Temple's bound for an excited level of He₂H₃⁶⁺ as a piece of the body-centred cubic lattice

Nuclei 1–5, of charges 1, 2, 1, 2, 1, are fixed at (0,0,0), (1,1,1), (2,0,2), (3,1,1) and (4,2,2), in units of 1/√3. An electron in ℝ³, at distances r₁, …, r₅ from them, has H = −½Δ − 1/r₁ − 2/r₂ − 1/r₃ − 2/r₄ − 1/r₅ in atomic units. We enclose the lowest level E that transforms like x under C₂, about the centroid, from a trial function's mean ⟨H⟩ and variance σ².

Bounds are rounded outwards (lower ones down, upper ones up), and gaps come from the printed numbers. Each basis's ⟨H⟩ and Eckart's numerator are rounded up, and ρ and Eckart's denominator down.

The point group C₂ makes the sites within {1,5} and {2,4} equivalent. The distances, which the sums use unrounded, are
site | to 1 | to 2 | to 3 | to 4 | to 5 | others' charge/distance, summed
1 | 0 | 1 | 1.63 | 1.91 | 2.83 | 4.01
2 | 1 | 0 | 1 | 1.15 | 1.91 | 4.25
3 | 1.63 | 1 | 0 | 1 | 1.63 | 5.22

All trial functions below have E's symmetry. If ρ is at most the next level of that symmetry, then ⟨(H−E)(H−ρ)⟩ ≥ 0, so E ≥ ⟨H⟩ − σ²/(ρ − ⟨H⟩) once ⟨H⟩ < ρ. Birman–Schwinger with N Sturmian shells on each of the 5 sites and a bounded tail certifies these floors under the first three such levels:
N | lowest | second | third | time
2 | −6.67 | −4.79 | −3.90 | 40 ms
4 | −5.43 | −3.83 | −2.86 | 50 ms
6 | −5.29 | −3.77 | −2.65 | 0.1 s
8 | −5.25 | −3.76 | −2.61 | 0.4 s
11 | −5.234 | −3.753 | −2.586 | 3.4 s
So take ρ = −3.76.

As a first trial function u, add up
2e^(−3rᵢ²) + e^(−20rᵢ²) for i = 1, and its negative for i = 5;
4e^(−0.6rᵢ²) + 10e^(−3rᵢ²) + 5e^(−20rᵢ²) for i = 2, and its negative for i = 4.
With T = −½Δ and V = T − H, normalized u has ⟨T⟩ = 3.41, ⟨V⟩ = 8.55, ‖Tu‖² = 29.38, 2⟨Tu,Vu⟩ = 93.10 and ⟨V²⟩ = 95.21. So ⟨H⟩ is in [−5.14, −5.13] and σ² = ‖Hu‖² − ⟨H⟩² ≈ 29.38 − 93.10 + 95.21 − 26.41, from unrounded integrals, is at most 5.08, which gives E ≥ −5.14 − 5.08/1.37 ≥ −8.85.

Now give each site Gaussians with exponents 0.06×2.5ʲ, j = 0–32 for s, 0–16 for p, 0–7 for d and 2–5 for f, and keep their combinations of that symmetry; the interval integrals take 23 s. Temple uses the Ritz vector, and Lehmann's bound is Temple's maximized over the basis, which grows in j or in angular momentum, whichever gives the smaller σ². The split is the percentage of σ² within 0.05 of a site, from 0.05 to 0.5, and beyond 0.5 (uncertified).
basis | size | ⟨H⟩ | σ² ≤ | split | Temple | Lehmann | its gap/(−E)
s, j≤4 | 10 | −5.037 | 6.62 | 41/52/7 | −10.23 | −8.63 | 69%
s, j≤7 | 16 | −5.188 | 3.77 | 85/13/2 | −7.83 | −7.05 | 36%
s, j≤11 | 24 | −5.192 | 0.844 | 81/10/9 | −5.79 | −5.72 | 10%
s, j≤16 | 34 | −5.192 | 0.227 | 32/36/32 | −5.36 | −5.34 | 2.8%
sp, j≤16 | 170 | −5.2218 | 0.0767 | 89/6/5 | −5.275 | −5.270 | 0.92%
sp, j≤21 | 180 | −5.22181 | 0.0155 | 48/29/23 | −5.2325 | −5.2313 | 0.18%
spd, j≤21 | 276 | −5.22219 | 0.00755 | 93/4/3 | −5.2274 | −5.2272 | 0.096%
spd, j≤26 | 286 | −5.222197 | 0.00128 | 58/26/16 | −5.22308 | −5.22302 | 0.016%
spd, j≤32 | 298 | −5.222197 | 0.000612 | 11/55/34 | −5.22262 | −5.22257 | 0.0071%
spdf, j≤32 | 370 | −5.2222095 | 0.000136 | 39/30/31 | −5.222303 | −5.222289 | 0.0015%
In the last row Temple's bound is 0.000136/1.46 ≈ 9.3×10⁻⁵ under ⟨H⟩, and beats the Sturmian floor −5.234.

Raising the top exponent from 1.4×10⁷ to 1.3×10⁹ divides σ² by 5.9 and lifts Temple's bound by 0.0043, while the unrounded ⟨H⟩ moves by less than 10⁻⁹. A missing cusp costs variance in proportion to (charge × ψ)² at the site. The best ψ has |ψ| = 0.37 at {1,5}, |ψ| = 1.3 at {2,4} and |ψ| < 0.0001 at {3}, which, counting every site, predicts shares of 2%, 98% and <1%; within 0.05 of the sites, the row spd, j≤21 has 2%, 98% and <1%.

Leaving out some of the 370 functions moves the two unrounded bounds as follows:
left out | ⟨H⟩ rises by | Lehmann falls by
j>11 | 1.7×10⁻⁵ | 0.20
exponents up to 0.15 | 4.0×10⁻⁷ | 1.8×10⁻⁶
p | 0.0016 | 0.013
d | 0.00020 | 0.0028
f | 1.2×10⁻⁵ | 0.00028
those on {1,5} | 0.0061 | 0.014
those on {2,4} | 0.22 | 1.2
those on {3} | 0.00011 | 0.0027

With ρ = −4.79 from N = 2, Temple's last gap would be 0.00031 in place of 9.3×10⁻⁵. Lehmann's method with two levels under ρ = −2.59 gives E ≥ −5.222254. Its floor for the second level of this symmetry, with the second Ritz value, puts that level in [−3.75073, −3.75059], which is [1.47147, 1.47167] above E. By Eckart's inequality, at most (⟨H⟩ − E)/(ρ − E) ≤ 4.5×10⁻⁵/1.46 ≤ 3.1×10⁻⁵ of the last Ritz vector's squared norm lies outside the true state. Altogether −5.222254 ≤ E ≤ −5.2222095.